Sum-rule bounds on the polarizability of aminoborane

Aminoborane, H₂BNH₂, has the twofold axis z pointing from B to N, and its two ends twisted by τ from the planar (yz) form. It has B–H = 1.21 Å, B–N = 1.39 Å, N–H′ = 1.01 Å, ∠HBN = 119°, ∠H′NB = 123° and τ = 0°. Ĥ is the Coulomb Hamiltonian of 10 electrons (6 more are frozen) in 10 orbitals: 4a₁² 1b₂² 5a₁² 2b₂² 1b₁² of Hartree–Fock (RHF) in aug-cc-pVDZ, and the 5 virtual combinations spanning their coupled response to an electric field along z. Its rounded integrals define a finite-basis problem, not the continuum one. Energies are in Eh, with totals counted from E(RHF) = −81.505 Eh. The Fock levels are 4a₁ −0.717 (44% on N), 1b₂ −0.685 (55% on N), 5a₁ −0.552 (39% on B), 2b₂ −0.460 (54% on H), 1b₁ −0.439 (84% on N), v₁ 0.180, v₂ 0.265, v₃ 0.287, v₄ 0.366 and v₅ 0.392. Percentages are uncertified weights of orbitals on sets of like atoms and, below, of vectors in excitations i → a of the RHF determinant (only the largest are listed).

ψ is the lowest of 5068 ¹A₁ states (in C₂v). An excited state n, at ω above it, has strength s = |⟨n|Z|ψ⟩|², where Z sums the electrons' coordinates. Bound α_zz = 2Σs/ω in atomic units, from the sums m_k = Σsωᵏ, which are expectation values in ψ, and a sharp floor under ω. Bounds are rounded outwards. Widths are taken from the printed bounds; other table entries, intermediate steps and diagnostics use unrounded values.

Z takes ψ into 5067 excited ¹A₁ states, as 28% 5a₁ → v₂, 24% 2b₂ → v₃ and 24% 1b₁ → v₁. The lowest (91% 1b₁ → v₁) has ω ≥ Δ = 0.349. Both ψ and Δ come from an untimed diagonalization, and are then verified. The sums are m₀ = 7.47922, m₁ = 3.87607, m₂ = 2.12585 and m₃ = 1.26162. Putting every ω at Δ gives Unsöld's α_zz ≤ 2m₀/Δ = 14.958/0.349 ≈ 42.9. The mean is a₁ = m₁/m₀ = 0.51825, so by convexity α_zz ≥ 14.958/0.51825 ≈ 28.8. With the variance b₁² = m₂/m₀ − a₁² ≈ 0.01566, the worst case is a 2×2 matrix with elements a₁, b₁ and a* that has one level at Δ. That needs a* = 0.349 + 0.01566/(0.51825 − 0.349) ≈ 0.4415, so α_zz ≤ 14.958/(0.51825 − 0.01566/0.4415) ≈ 31.0. From m₃ the true element is a₂ ≈ 0.8475, and 14.958/(0.51825 − 0.01566/0.8475) ≈ 29.9 is a lower bound again. In general the sums through m_2k fix k Lanczos steps, and α_zz = 2m₀/(a₁ − b₁²/(a₂ − b₂²/…)). As the derivatives of 1/ω alternate in sign, this is too low when cut off after a_k (Gauss), and too high when closed by the a* that puts a pole at Δ (Radau):
k | a_k | b_k | a* | α_zz ≥ | ≤ | width/middle
1 | 0.5182 | 0.1251 | 0.4415 | 28.8 | 31.0 | 7.4%
2 | 0.8475 | 0.5238 | 1.025 | 29.93 | 30.46 | 1.8%
3 | 1.599 | 0.7138 | 1.236 | 30.21 | 30.36 | 0.50%
4 | 2.026 | 1.043 | 1.727 | 30.284 | 30.330 | 0.15%
5 | 2.387 | 1.142 | 2.323 | 30.312 | 30.326 | 0.046%
6 | 3.140 | 1.255 | 2.278 | 30.3208 | 30.3245 | 0.012%

The 6 steps take 200 ms. At k = 2, Gauss puts the rounded strengths 6.717 at 0.476 and 0.762 at 0.890, and Radau 1.904 at 0.349, 5.522 at 0.567 and 0.054 at 1.474. The uncertified spectrum's main lines are 1.43 at 0.350 (91% 1b₁ → v₁), 1.72 at 0.497 (89% 2b₂ → v₃) and 3.50 at 0.538 (88% 5a₁ → v₂). Radau's pole at Δ gives 36% of its bound, and the real level 27% of α_zz. The upper side has 24% of the unrounded slack. The oscillator strengths sum to 2m₁ = 7.75, against 10 active electrons.

For comparison, coupled Hartree–Fock with all electrons and all of aug-cc-pVDZ gives α_zz = 29.0 (uncertified). At a frequency ν < 0.349, 2/ω becomes 1/(ω − ν) + 1/(ω + ν). At k = 6, the ν² coefficient of α_zz lies in [143.56, 144.01], and α_zz(ν) in:
ν | k = 1 | k = 2 | k = 6
0.1 | [29.9, 32.8] | [31.25, 32.06] | [31.8432, 31.8530]
0.21 | [34.5, 41.8] | [36.8, 39.8] | [38.88, 38.99]
0.31 | [44.9, 93.2] | [50.9, 79.6] | [67.7, 72.2]